Testing the largest local energy for a quadratic-plus-quartic potential on the half-line

(a) A particle on the half-line x > 0, with ψ(0) = 0, has H = −d²/dx² + V with V = x⁴/4 + x² (ħ²/2m = 1). E₀ is its lowest energy. Writing ψ = xf(x) makes f a radial function in 3 dimensions, with ∇²f = f″ + 2f′/x and weight x². Let φ > 0 stand for f and have −φ′/φ = W, where W = x − 2x². Prove or refute the claim E₀ ≤ sup Hφ/φ.
(b) As in (a), with V = x⁴/4 + 4x² and W = x/2 − x².
(c) As in (a), with V = x⁴/4 + 9x² and W = x − 4x².

Bounds are rounded outwards (lower ones down, upper ones up). Gaps and percentages come from the rounded numbers as printed.

(a) The local energy is U = Hφ/φ = V + div W − W², where div W = W′ + 2W/x. Here
  div W = 3 − 8x and W² = 4x⁴ − 4x³ + x²
  U = −15x⁴/4 + 4x³ − 8x + 3
  3 − U = 15x⁴/4 − 4x³ + 8x = x(x − 3/2)²(15x/4 + 32/9) + 133x³/36 + 107x²/48 ≥ 0
so sup U ≤ 3. That would bound E₀ if φ were a trial state, but it is not normalizable.

The other half of Barta's inequality, E₀ ≥ inf U, holds for any other W too, and needs no decay. With W = ax, U = x⁴/4 + (1 − a²)x² + 3a, and inf U is largest near a = 1.26. For W = 4x/3,
  div W = 4 and W² = 16x²/9
  U = x⁴/4 − 7x²/9 + 4
  U − 275/81 = x⁴/4 − 7x²/9 + 49/81 = (1/4)(x² − 14/9)² ≥ 0
so E₀ ≥ 275/81 > 3.395. That exceeds 3, so the claim is false.

Upper bound. The state f = e^(−ax²/2) has ⟨xⁿ⁺²⟩/⟨xⁿ⟩ = (n + 3)/(2a), and kinetic energy 3a/2. So ⟨H⟩ = 3a/2 + 15/(16a²) + 3/(2a), which has a minimum near a = 1.38, and a = 3/2 gives E₀ ≤ 9/4 + 5/12 + 1 = 11/3 < 3.667.

So 3.395 ≤ E₀ ≤ 3.667, a gap of 7.5% of the zero-point energy. Numerically (uncertified) E₀ ≈ 3.6395. On the same scale the lower bound misses it by 6.7%, and the upper by 0.76%.

(b) Here
  div W = 3/2 − 4x and W² = x⁴ − x³ + x²/4
  U = −3x⁴/4 + x³ + 15x²/4 − 4x + 3/2
  73/16 − U = 3x⁴/4 − x³ − 15x²/4 + 4x + 49/16 = x(x − 23/12)²(3x/4 + 15/8) + (131/192)(x − 1109/524)² + 2567/402432 ≥ 0
so sup U ≤ 73/16 < 4.563. That would bound E₀ if φ were a trial state, but it is not normalizable.

With W = ax, U = x⁴/4 + (4 − a²)x² + 3a, and inf U is largest near a = 2.09. For W = 17x/8,
  div W = 51/8 and W² = 289x²/64
  U = x⁴/4 − 33x²/64 + 51/8
  U − 61/10 = x⁴/4 − 33x²/64 + 11/40 = (1/4)(x² − 33/32)² + 187/20480 ≥ 0
so E₀ ≥ 61/10 = 6.1. That exceeds 73/16, so the claim is false.

Upper bound. The state f = e^(−ax²/2) has ⟨xⁿ⁺²⟩/⟨xⁿ⟩ = (n + 3)/(2a), and kinetic energy 3a/2. So ⟨H⟩ = 3a/2 + 15/(16a²) + 6/a, which has a minimum near a = 2.14, and a = 2 gives E₀ ≤ 3 + 15/64 + 3 = 399/64 < 6.235.

So 6.100 ≤ E₀ ≤ 6.235, a gap of 2.2% of the zero-point energy. Numerically (uncertified) E₀ ≈ 6.2172. On the same scale the lower bound misses it by 1.9%, and the upper by 0.29%.

(c) Here
  div W = 3 − 16x and W² = 16x⁴ − 8x³ + x²
  U = −63x⁴/4 + 8x³ + 8x² − 16x + 3
  3 − U = 63x⁴/4 − 8x³ − 8x² + 16x = x(x − 1)²(63x/4 + 16) + 15x³/2 + 33x²/4 ≥ 0
so sup U ≤ 3. That would bound E₀ if φ were a trial state, but it is not normalizable.

With W = ax, U = x⁴/4 + (9 − a²)x² + 3a, and inf U is largest near a = 3.04. For W = 49x/16,
  div W = 147/16 and W² = 2401x²/256
  U = x⁴/4 − 97x²/256 + 147/16
  U − 3611/400 = x⁴/4 − 97x²/256 + 4/25 = (1/4)(x² − 4/5)² + 27x²/1280 ≥ 0
so E₀ ≥ 3611/400 = 9.0275. That exceeds 3, so the claim is false.

Upper bound. The state f = e^(−ax²/2) has ⟨xⁿ⁺²⟩/⟨xⁿ⟩ = (n + 3)/(2a), and kinetic energy 3a/2. So ⟨H⟩ = 3a/2 + 15/(16a²) + 27/(2a), which has a minimum near a = 3.07, and a = 3 gives E₀ ≤ 9/2 + 5/48 + 9/2 = 437/48 < 9.1042.

So 9.0275 ≤ E₀ ≤ 9.1042, a gap of 0.84% of the zero-point energy. Numerically (uncertified) E₀ ≈ 9.10165. On the same scale the lower bound misses it by 0.81%, and the upper by 0.028%.